Temple and Schur bounds for Cu₃Cr as a triangle with a dangling site

Sites 1, 2, 3 are Cu²⁺ (s = 1/2); site 4 is Cr³⁺ (s = 3/2). H = Σ J Sᵢ·Sⱼ over 4 bonds (model values, cm⁻¹):
J = 100 on 2–3
J = 70 on 1–3
J = 16 on 1–2
J = −8 on 3–4
Bound E(S), the lowest energy of total spin S, and find the ground state's spin.

Bounds are rounded outwards (lower ones down, upper ones up), and the squared elements w and the terms of Schur's sum are rounded up. Errors and differences come from the printed numbers.

With S(…) summing spins, H is H₀ = 16 S₁·S₂ + 70 S(1,2)·S₃ plus V = 30 S₂·S₃ − 8 S₃·S₄. If S(1,2) and S(1,2,3) have spins a and b, H₀ has Kambe's levels ε = −27 a(a+1) + 35 b(b+1) − 38.25. Piece by piece,
  30 S₂·S₃ ≥ −30×(1/2)×(1/2 + 1) = −22.5
  −8 S₃·S₄ ≥ −8×(1/2)×(3/2) = −6
So V ≥ −22.5 − 6 = −28.5.

By Weyl, a sector's nth level is at least its nth ε − 28.5; ρ is this bound for n = 2. Its first Kambe state has ⟨H⟩ = η ≥ E, where each bond of V adds J × projection factors × the dot product of the groups it joins. V's squared elements w to other states follow from 6j symbols, and only nonzero ones are listed. Temple gives E ≥ η − Σw/(ρ − η) if η < ρ. The Schur complement gives E ≥ L if L < ρ and Σ w/(ε − 28.5 − L) ≤ η − L.

S = 1, 3 multiplets: (a, b) = (1, 1/2) at ε = −66, (0, 1/2) at −12, (1, 3/2) at 39.
  η = −66 + 30×(1/2)×(−1) − 8×(−1/3)×(−5/4) = −253/3, between −84.3334 and −84.3333, and ρ = −40.5.
  To (0, 1/2) at −12: w = 30²×3/16 = 168.75
  To (1, 3/2) at 39: w = 8²×5/9 < 35.556
  Temple: E ≥ −84.3334 − 204.306/43.8333 ≥ −89.00.
  Schur: L = −88.23 works, as 168.75/47.73 + 35.556/98.73 ≤ 3.5356 + 0.3602 = 3.8958 ≤ 3.8966.

S = 2, 3 multiplets: (a, b) = (1, 1/2) at ε = −66, (0, 1/2) at −12, (1, 3/2) at 39.
  η = −66 + 30×(1/2)×(−1) − 8×(−1/3)×(3/4) = −79, and ρ = −40.5.
  To (0, 1/2) at −12: w = 30²×3/16 = 168.75
  To (1, 3/2) at 39: w = 8²×1 = 64
  Temple: E ≥ −79 − 232.75/38.5 ≥ −85.05.
  Schur: L = −83.6 works, as 168.75/43.1 + 64/94.1 ≤ 3.916 + 0.681 = 4.597 ≤ 4.6.

Diagonalization certifies −86.582 ≤ E(1) ≤ −86.581. Errors from that upper end, relative to η − E ≈ −84.3333 + 86.581 = 2.2477, with Schur and Ritz keeping the lowest Kambe states exactly:
  Weyl: ≥ −94.5 (352%)
  Temple: ≥ −89.00 (108%)
  1 state: ≥ −88.23 (73%), ≤ −84.3333 (100%)
  2 states: ≥ −86.70 (5.3%), ≤ −86.33 (11%)
Second-order perturbation theory, −84.3333 − 168.75/54 − 35.556/105 ≈ −87.80, is too low by 54% of η − E.

For other spins Weyl gives E(0) ≥ 10.5 from (1, 3/2), E(3) ≥ 10.5 from (1, 3/2). So S = 1 is lowest, by between −83.6 + 86.581 = 2.981 and −79 + 86.582 = 7.582 cm⁻¹.